A strict-correlation bound on the ground state of three dipoles hopping on 7 sites of a Lieb lattice

A finite lattice model has three spin-polarized fermionic dipoles, at most one per site. The sites are A (0,0), B (2,0), C (0,1), D (1,1), E (2,1), F (0,2), G (2,2):

  A   B
  C D E
  F   G

The dipolar pair energy 216/r³ is rounded to w = 216, 76, 27, 19, 10 at squared distances r² = 1, 2, 4, 5, 8. An attraction −w to each of A and C (−310 on the site itself) gives the rounded site energies v = A −526, B −46, C −526, D −292, E −46, F −243, G −29. With n_i counting the particles on site i, the Hamiltonian is Ĥ = T + Σ v_i n_i + W, where W is the total repulsion and T hops with amplitude −t = −20 along the bonds AC, BE, CD, CF, DE, EG. E₀ is its lowest eigenvalue.

Bounds are rounded outwards (lower ones down, upper ones up). Gaps come from the printed numbers.

The pair energies are
   B   C   D   E   F   G
A 27 216  76  19  27  10
B     19  76 216  10  27
C        216  27 216  19
D            216  76  76
E                 19 216
F                     27

Upper bounds. Without hopping, the best configuration (list of occupied sites) is ADF, with repulsion 76 + 27 + 76 = 179 and site energy −1061, so E₀ ≤ −882. A trial vector from diagonalizing 35 states gives E₀ ≤ −900.47, with ⟨n⟩ = A 1.00, B 0.01, C 0.23, D 0.85, E 0.06, F 0.84, G 0.01. Gaps are relative to the 18.47 that hopping gains.

Lower bounds. For any potential u, Ĥ = (T + Σ (v_i + u_i) n_i) + (W − Σ u_i n_i). The first part describes free fermions, and is at least the sum of its lowest filled levels, which are rounded down here. The second is classical, and is at least its minimum over the 35 configurations.
1. Take u = 0. The filled levels sum to −547.50 − 507.62 − 291.99 = −1347.11. The classical minimum is 64, at ABF (tied with ABG, AFG and BFG). So E₀ ≥ −1283.11 (gap 2072%).
2. Take u = −v, which leaves bare hopping. The filled levels sum to −40.00 − 28.29 + 0.00 = −68.29. The classical minimum is 179 − 1061 = −882, at ADF. So E₀ ≥ −950.29 (gap 270%).
3. Take the mean field of the trial occupations, Σ_{j≠i} w_ij ⟨n_j⟩, rounded and shifted: u = (23, 3, 468, 89, 114, 28, 0). The filled levels sum to −503.91 − 218.03 − 206.52 = −928.46. The classical minimum is 65 − 471 = −406, at BCG. So E₀ ≥ −1334.46 (gap 2350%).
4. Maximize over u, which is Kohn–Sham theory with the strictly correlated functional, and round: u = (203, 17, 480, 228, 17, 186, 0). The filled levels sum to −324.46 − 86.84 − 66.76 = −478.06. The classical minimum is 262 − 700 = −438, at ABC (tied with ACE, ACG, ADF and BCF). So E₀ ≥ −916.06 (gap 84%).

Before u is rounded, mixtures of the free ground states and of the classical minima share one density, A 1.00, B 0.06, C 0.37, D 0.63, E 0.26, F 0.63, G 0.06 (uncertified; rounding makes them total 3.01). The determinant of the filled levels is itself a trial state, with energy at most −876.1, which is worse than not hopping at all. The gap of 15.59 has two sources: the trial vector lies 7.25 above step 4's sum of levels and 8.34 above its classical minimum. Eight of the vector's likeliest configurations are
configuration | repulsion W | Σu | W − Σu above its minimum | probability
ADF | 76 + 27 + 76 = 179 | 617 | 0 | 0.744
ACD | 216 + 76 + 216 = 508 | 911 | 35 | 0.108
ACF | 216 + 27 + 216 = 459 | 869 | 28 | 0.072
ACE | 216 + 19 + 27 = 262 | 700 | 0 | 0.039
AEF | 19 + 27 + 19 = 65 | 406 | 97 | 0.023
ABC | 27 + 216 + 19 = 262 | 700 | 0 | 0.0053
ACG | 216 + 10 + 19 = 245 | 683 | 0 | 0.0052
CDF | 216 + 216 + 76 = 508 | 894 | 52 | 0.0025

Changing the hopping, with u optimized anew and each gap relative to that hopping's gain:
t | E₀ ≥, with u = 0 | E₀ ≥, best u | E₀ ≤ | gap
5 | −1280.2 | −884.82 | −883.33 | 112%
15 | −1281.8 | −903.53 | −892.94 | 97%
20 | −1283.2 | −916.06 | −900.47 | 84%
50 | −1300.8 | −1000.88 | −969.16 | 36%
100 | −1371.2 | −1152.63 | −1115.91 | 16%
300 | −1940.6 | −1809.60 | −1767.76 | 4.7%